The one-electron bond of charges 0.4 and 0.16, over all distances

In atomic units and in the continuum, h = −∇²/2 − 0.4/r₁ − 0.16/r₂ has the ground-state energy ε when its centres are fixed R apart. Bound E, the least value of ε + 0.064/R.

Final and intermediate bounds are rounded outwards (lower ones down, upper ones up), with their coefficients and those of P rounded in the safe direction. The gap comes from the printed bounds.

1. Local energies at a few distances. Put ξ = (r₁ + r₂)/R, η = (r₂ − r₁)/R, x = (1 − η)/2 and ψ = (ξ + c)^σ·e^(βη − pξ)P(x), with σ = 0.56R/(2p) − 1. Then hψ/ψ + 2p²/R² = (GP/P − f)/(2r₁r₂), where y = 1/(ξ + c),
f = σ[2pc + σ + 1 − 2(p(c² − 1) + cσ)y + (σ − 1)(c² − 1)y²] and GP = x(1 − x)(4(p² − β²)P + 4βP′ − P″) + (1 − 2x)((2β − 0.24R)P − P′).
By Barta's inequality, P > 0 and GP ≥ P·max f prove that h is at least −2p²/R². P comes from the power series, and a polynomial is nonnegative on [0, 1] if its coefficients' running sums are.
R = 1.7, p = 0.453: σ = 0.952/0.906 − 1 ≈ 0.050773, and c = 0.96 gives f ≤ 0.0976 − 0.0013y + 0.0038y² ≤ 0.0980 for 0 < y ≤ 1/1.96. With β = 0.175, P = 1 − 0.16x + 0.1x² has GP − 0.0980P = 0.004 + 0.007296x + 0.00777024x² + 0.05316736x³ − 0.0698336x⁴ ≥ 0. So R²ε ≥ −0.410418.
R = 2.1, p = 0.553: σ = 1.176/1.106 − 1 ≈ 0.063291, and c = 0.96 gives f ≤ 0.1345 − 0.0022y + 0.0047y² ≤ 0.1347 for 0 < y ≤ 1/1.96. With β = 0.2, P = 1 − 0.24x + 0.16x² has GP − 0.1347P = 0.0013 + 0.016524x + 0.00147536x² + 0.2025744x³ − 0.17011776x⁴ ≥ 0. So R²ε ≥ −0.611618.
R = 2.7, p = 0.694: σ = 1.512/1.388 − 1 ≈ 0.089337, and c = 0.95 gives f ≤ 0.2152 − 0.0030y + 0.0080y² ≤ 0.2158 for 0 < y ≤ 1/1.95. With β = 0.3, P = 1 − 0.264x + 0.221x² has GP − 0.2158P = 0.0002 + 0.0033872x + 0.109444584x² + 0.25058984x³ − 0.346206224x⁴ ≥ 0. So R²ε ≥ −0.963272.
R = 3.4, p = 0.852: σ = 1.904/1.704 − 1 ≈ 0.11737, and c = 0.95 gives f ≤ 0.3212 − 0.0066y + 0.0102y² ≤ 0.3212 for 0 < y ≤ 1/1.95. With β = 0.4, P = 1 − 0.338x + 0.298x² + 0.015x³ has GP − 0.3212P = 0.0008 + 0.0007896x + 0.007380192x² + 0.742537776x³ − 0.712123328x⁴ − 0.03395424x⁵ ≥ 0. So R²ε ≥ −1.451808.
R = 4.4, p = 1.07: σ = 2.464/2.14 − 1 ≈ 0.15140, and c = 0.9 gives f ≤ 0.466 + 0.021y + 0.025y² ≤ 0.484 for 0 < y ≤ 1/1.9. With β = 0.5, P = 1 − 0.54x + 0.45x² − 0.03x³ + 0.08x⁴ has GP − 0.484P = 0.0232x + 0.033936x² − 0.009596x³ + 0.655232x⁴ − 0.237284x⁵ − 0.286368x⁶ ≥ 0. So R²ε ≥ −2.2898.
R = 5.8, p = 1.36: σ = 3.248/2.72 − 1 ≈ 0.19412, and c = 0.9 gives f ≤ 0.707 + 0.033y + 0.030y² ≤ 0.733 for 0 < y ≤ 1/1.9. With β = 0.6, P = 1 − 0.93x + 0.77x² − 0.23x³ + 0.16x⁴ has GP − 0.733P = 0.005 + 0.03065x + 0.048918x² − 0.03429x³ + 0.19728x⁴ + 0.849216x⁵ − 0.953344x⁶ ≥ 0. So R²ε ≥ −3.6992.

2. Between them. R²ε is concave, since in units of R the operator R²h is linear in R. So it lies above its chords, and for U = ε + 0.064/R:
R ≤ 1.4: the united atom gives R²ε ≥ −0.1568R², and U ≥ −0.1111.
1.4 to 1.7: R²ε ≥ 0.1738 − 0.3437R, so U ≥ 0.1738/R² − 0.2797/R ≥ −0.1112, with the minimum at R = 1.4.
1.7 to 2.1: R²ε ≥ 0.4446 − 0.503R, so U ≥ 0.4446/R² − 0.439/R ≥ −0.1084, with the minimum at R ≈ 2.03.
2.1 to 2.7: R²ε ≥ 0.6191 − 0.5861R, so U ≥ 0.6191/R² − 0.5221/R ≥ −0.1101, with the minimum at R ≈ 2.37.
2.7 to 3.4: R²ε ≥ 0.9213 − 0.6980R, so U ≥ 0.9213/R² − 0.634/R ≥ −0.1091, with the minimum at R ≈ 2.91.
3.4 to 4.4: R²ε ≥ 1.3973 − 0.8380R, so U ≥ 1.3973/R² − 0.774/R ≥ −0.1072, with the minimum at R ≈ 3.61.
4.4 to 5.8: R²ε ≥ 2.1401 − 1.0068R, so U ≥ 2.1401/R² − 0.9428/R ≥ −0.1039, with the minimum at R ≈ 4.54.
R ≥ 5.8: ε rises with R (Lieb and Simon), so U ≥ −3.6992/5.8² ≥ −0.1100.
The least of these gives E ≥ −0.1112.

3. A trial state at R = 2.5. Take e^(−0.62ξ)Y with Y = 1 + 0.33η + 0.1η². The volume element is (ξ² − η²)dξ dη. So for charges Z₁ and Z₂ and a decay rate w in ξ, ⟨h⟩ = 2⟨w²(ξ² − 1) + (1 − η²)Y′²/Y² − R(Z₁ + Z₂)ξ − R(Z₁ − Z₂)η⟩/(R²⟨ξ² − η²⟩), with separate averages over ξ and η. The weight e^(−1.24ξ) on ξ > 1 gives ⟨ξ⟩ = 56/31 and ⟨ξ²⟩ = 3761/961. Also
Y² = 1 + 0.66η + 0.3089η² + 0.066η³ + 0.01η⁴ and (1 − η²)Y′² = 0.1089 + 0.132η − 0.0689η² − 0.132η³ − 0.04η⁴.
The weight Y² has mean 33149/30000 on |η| < 1, and gives ⟨η⟩ = 6996/33149, ⟨η²⟩ ≈ 0.35887 and ⟨(1 − η²)Y′²/Y²⟩ = 2338/33149. So
⟨h⟩ ≈ 2(0.62²·2.9136 + 0.070530 − 1.4·1.8065 − 0.6·0.21105)/(2.5²(3.9136 − 0.35887)), and ⟨h⟩ ≤ −0.1318. Hence E ≤ −0.1318 + 0.064/2.5 = −0.1062.

Result: −0.1112 ≤ E ≤ −0.1062. The gap is 19.1% of the trial state's bond energy, 0.0262. Numerical separation gives −0.1063 (uncertified), 0.0049 above the lower bound and 0.0001 below the upper. Against the separated limit −0.08, the bond is worth between 0.0262 and 0.0312. The weakest stretch starts at R = 1.4.